Inner projections for two particles on a sphere around a magnetic monopole, with van der Waals repulsion

Two charged particles on a sphere that is pierced evenly by one flux quantum have H = ½(π₁² + π₂²) + V, with V = 10/r⁶ along the chord r, for unit radius. The π are kinetic momenta, every Landau level is kept, and there is no Zeeman term. E is the lowest level with total angular momentum 0, whose states are spatially antisymmetric.

Bounds are rounded outwards (lower ones down, upper ones up). Gaps come from the printed numbers.

Write the state as f(r) times the free state in the lowest Landau level. On f, H = 1/2 + K + V, and means ⟨…⟩ have the weight r³ on [0, 2]. Here Krᵏ = ¼k(k + 4) rᵏ − k(k + 2) rᵏ⁻², so Kr = −3/r + (5/4)r and Kr² = −8 + 3r². Its levels are 0, 3, 8, … ⟨Krᵏ⟩ = 0 and ⟨r⟩ = 8/5 give ⟨r⁻¹⟩ = 2/3, ⟨r²⟩ = 8/3, ⟨r³⟩ = 32/7, ⟨r⁴⟩ = 8, ⟨r⁵⟩ = 128/9, ⟨r⁶⟩ = 128/5, ⟨r⁷⟩ = 512/11, ⟨r⁸⟩ = 256/3, ⟨r⁹⟩ = 2048/13 and ⟨r¹⁰⟩ = 2048/7.

Schwarz's inequality gives V ≥ |g⟩⟨g|/⟨g²/V⟩ for any g. Choosing g = (K − ε)f makes this weaker repulsion solvable: it lifts as many of K's levels above ε as the quadratic form G = ⟨fg⟩ + ⟨g²/V⟩ has negative directions. Try f = 1, with Kf = 0 and 1/V = r⁶/10:
⟨r⁶f²⟩ = ⟨r⁶⟩ = 128/5.
So G = (64/25)ε² − ε, negative from 0 to 0.391. Hence E − 1/2 ≥ 0.390.

At ε = 0.831, one level must be lifted:
f = 1 − 1.5r + 0.07r²
g = 4.5/r − 1.391 − 0.6285r + 0.15183r²
⟨fg⟩ ≈ ⟨4.5/r − 8.141 + 1.773r + 0.99721r² − 0.27174r³ + 0.0106281r⁴⟩ ≈ −0.80219
⟨g²/V⟩ ≈ ⟨2.025r⁴ − 1.2519r⁵ − 0.3721619r⁶ + 0.3114957r⁷ − 0.002737881r⁸ − 0.01908503r⁹ + 0.002305235r¹⁰⟩ ≈ 0.80075.
G ≈ −0.00144 < 0, so E − 1/2 ≥ 0.831. Bazley's projection on 1, 2, 4, 8 and 16 of K's eigenfunctions gives 0.390, 0.758, 0.8506, 0.85661 and 0.8567640.

Building f from the first n of 1, r, r², …, with Rayleigh–Ritz in r², r³, r⁴, …, encloses E − 1/2. Gaps are relative to V's shift of this level, about 0.857.
n | lower | upper | gap | time
2 | 0.829 | 0.927 | 11% | 9 ms
3 | 0.831 | 0.866 | 4.1% | 10 ms
4 | 0.849 | 0.866 | 2.0% | 10 ms
6 | 0.8553 | 0.8578 | 0.29% | 20 ms
8 | 0.85662 | 0.85689 | 0.032% | 30 ms
12 | 0.856755 | 0.856777 | 0.0026% | 60 ms
16 | 0.85676569 | 0.85676647 | 9.1×10⁻⁵% | 0.10 s
24 | 0.8567659737 | 0.8567659779 | 4.9×10⁻⁷% | 0.24 s
So 1.3567659737 ≤ E ≤ 1.3567659779.